Casimir bounds for a Heisenberg magnet on two fused pentagons

Site i has spin sᵢ and spin vector Sᵢ (ħ = 1). Enclose the lowest eigenvalue E₀ of
  (a) H = S₁·S₂ + 2S₁·S₅ + S₁·S₈ + 2S₂·S₃ + 2S₃·S₄ + S₄·S₅ + S₅·S₆ + 2S₆·S₇ + 2S₇·S₈, with all spins 1/2
  (b) H = S₁·S₂ + 4S₁·S₅ + S₁·S₈ + 3S₂·S₃ + 3S₃·S₄ + S₄·S₅ + S₅·S₆ + 3S₆·S₇ + 3S₇·S₈, with all spins 1
  (c) H = 2S₁·S₂ + 3S₁·S₅ + 2S₁·S₈ + 3S₂·S₃ + 3S₃·S₄ + 2S₄·S₅ + 2S₅·S₆ + 3S₆·S₇ + 3S₇·S₈, with spin 1/2 on sites 1, 3, 5 and 7; 1 on sites 2, 4, 6 and 8

Bounds are rounded outwards (lower ones down, upper ones up). Percentages come from the rounded numbers as printed.

(a) Giving each term its own lowest eigenvalue, E₀ ≥ −21/2. Larger blocks can do better, and the addition of angular momenta solves some of them.

If the spins of two groups of sites add up to p ≥ q, the scalar product of their spin vectors is at least −q(p + 1). Allowing stars (a site with some of its neighbours), write H as the sum of the left sides in
  S₁·(S₂ + S₅ + S₈) ≥ −(1/2)·(5/2) = −5/4
  2S₃·(S₂ + S₄) ≥ −2·(1/2)·2 = −2
  S₅·(S₁ + S₄ + S₆) ≥ −5/4
  2S₇·(S₆ + S₈) ≥ −2
The shared terms add up: 1 + 1 = 2 for S₁·S₅. So E₀ ≥ −13/2 = −6.5.

For an upper bound, take a + 2b + 2c − d, where a = (1,2)(3,4)(5,6)(7,8), b = (1,5)(2,6)(3,4)(7,8), c = (1,5)(2,3)(4,8)(6,7), d = (1,5)(2,4)(3,7)(6,8) are products of singlets (↑↓ − ↓↑)/√2. Between two of them, Sᵢ·Sⱼ is −3/4 or 3/4 times the overlap if their bonds link i to j in an odd or even number of steps, and otherwise 0. So
  ⟨a|H|a⟩ = (3/4)(−1 − 2 − 1 − 2) = −9/2
  ⟨a|b⟩ = 1/2, ⟨a|H|b⟩ = (3/8)(−1 − 2 − 2 − 1 − 2) = −3
  ⟨a|c⟩ = 1/8, ⟨a|H|c⟩ = (3/32)(−1 − 2 + 1 − 2 − 2 + 1 − 1 − 2 − 2) = −15/16
  ⟨a|d⟩ = 1/8, ⟨a|H|d⟩ = (3/32)(−1 − 2 − 1 + 2 − 2 − 1 − 1 + 2 − 2) = −9/16
  ⟨b|H|b⟩ = (3/4)(−2 − 2 − 2) = −9/2
  ⟨b|c⟩ = 1/4, ⟨b|H|c⟩ = (3/16)(−2 − 2 − 2 − 2 − 2) = −15/8
  ⟨b|d⟩ = 1/4, ⟨b|H|d⟩ = (3/16)(−2 + 2 − 2 + 2 − 2) = −3/8
  ⟨c|H|c⟩ = (3/4)(−2 − 2 − 2) = −9/2
  ⟨c|d⟩ = 1/4, ⟨c|H|d⟩ = (3/16)(−2 − 2 + 2 − 2 + 2) = −3/8
  ⟨d|H|d⟩ = (3/4)(−2) = −3/2
and ⟨H⟩ = [−9/2 + 4·(−3) + 4·(−15/16) − 2·(−9/16) + 4·(−9/2) + 8·(−15/8) − 4·(−3/8) + 4·(−9/2) − 4·(−3/8) − 3/2]/[1 + 4·(1/2) + 4·(1/8) − 2·(1/8) + 4 + 8·(1/4) − 4·(1/4) + 4 − 4·(1/4) + 1] = −549/98 ≤ −5.6020.

Hence −6.5 ≤ E₀ ≤ −5.6020, a gap of 16% of the trial energy's depth below the spectrum's mean (at 0). Numerically (uncertified) E₀ ≈ −5.6499, so the lower bound has 95% of the slack.

(b) Term by term, E₀ ≥ −40.

Allowing stars, write H as the sum of the left sides in
  2S₁·S₅ ≥ −2·1·2 = −4
  S₁·(S₂ + S₅ + S₈) ≥ −1·4 = −4
  3S₃·(S₂ + S₄) ≥ −3·1·3 = −9
  S₅·(S₁ + S₄ + S₆) ≥ −4
  3S₇·(S₆ + S₈) ≥ −9
Here 2 + 1 + 1 = 4 for S₁·S₅. So E₀ ≥ −30.

For an upper bound, take the state with
  S₃ and S₂ + S₄ (spin 2) coupled to spin 1 up, with scalar product −3 and ⟨S₂ᶻ⟩ = ⟨S₄ᶻ⟩ = 3/4, ⟨S₃ᶻ⟩ = −1/2
  S₆ + S₈ (spin 2) and S₇ coupled to spin 1 up, with scalar product −3 and ⟨S₆ᶻ⟩ = ⟨S₈ᶻ⟩ = 3/4, ⟨S₇ᶻ⟩ = −1/2
  the singlet S₁·S₅ = −2
In a group of sites at its largest spin p, Sᵢ acts as sᵢ/p times the group's spin, and an inner bond gives sᵢsⱼ. The moments follow from a rule: if spins p and q are coupled to total spin S with Sᶻ = S, the first has the mean z component [S(S+1) + p(p+1) − q(q+1)]/(2S + 2). A bond between separate factors of the state gives ⟨Sᵢᶻ⟩⟨Sⱼᶻ⟩. This gives ⟨H⟩ = 4·(−2) + 3·(−3/2) + 3·(−3/2) + 3·(−3/2) + 3·(−3/2) = −26.

Hence −30 ≤ E₀ ≤ −26, a gap of 15% of the trial energy's depth below the spectrum's mean (at 0). Numerically E₀ ≈ −26.3952, so the lower bound has 90% of the slack.

(c) Term by term, E₀ ≥ −89/4.

Allowing stars, write H as the sum of the left sides in
  2S₁·(S₂ + S₅ + S₈) ≥ −2·(1/2)·(7/2) = −7/2
  3S₃·(S₂ + S₄) ≥ −3·(1/2)·3 = −9/2
  S₅·(S₄ + S₆) ≥ −(1/2)·3 = −3/2
  S₅·(S₁ + S₄ + S₆) ≥ −(1/2)·(7/2) = −7/4
  3S₇·(S₆ + S₈) ≥ −9/2
Here 2 + 1 = 3 for S₁·S₅; 1 + 1 = 2 for S₄·S₅, S₅·S₆. So E₀ ≥ −63/4 = −15.75.

For an upper bound, take the state with
  S₁ + S₃ (spin 1) and S₂ + S₄ (spin 2) coupled to spin 1 up, with scalar product −3 and ⟨S₁ᶻ⟩ = ⟨S₃ᶻ⟩ = −1/4, ⟨S₂ᶻ⟩ = ⟨S₄ᶻ⟩ = 3/4
  S₆ + S₈ (spin 2) and S₅ + S₇ (spin 1) coupled to spin 1 up, with scalar product −3 and ⟨S₅ᶻ⟩ = ⟨S₇ᶻ⟩ = −1/4, ⟨S₆ᶻ⟩ = ⟨S₈ᶻ⟩ = 3/4
This gives ⟨H⟩ = 2·(−3/4) + 3·(−1/4)·(−1/4) + 2·(−1/4)·(3/4) + 3·(−3/4) + 3·(−3/4) + 2·(3/4)·(−1/4) + 2·(−3/4) + 3·(−3/4) + 3·(−3/4) = −201/16 = −12.5625.

Hence −15.75 ≤ E₀ ≤ −12.5625, a gap of 25% of the trial energy's depth below the spectrum's mean (at 0). Numerically E₀ ≈ −14.2886, so the upper bound has 54% of the slack.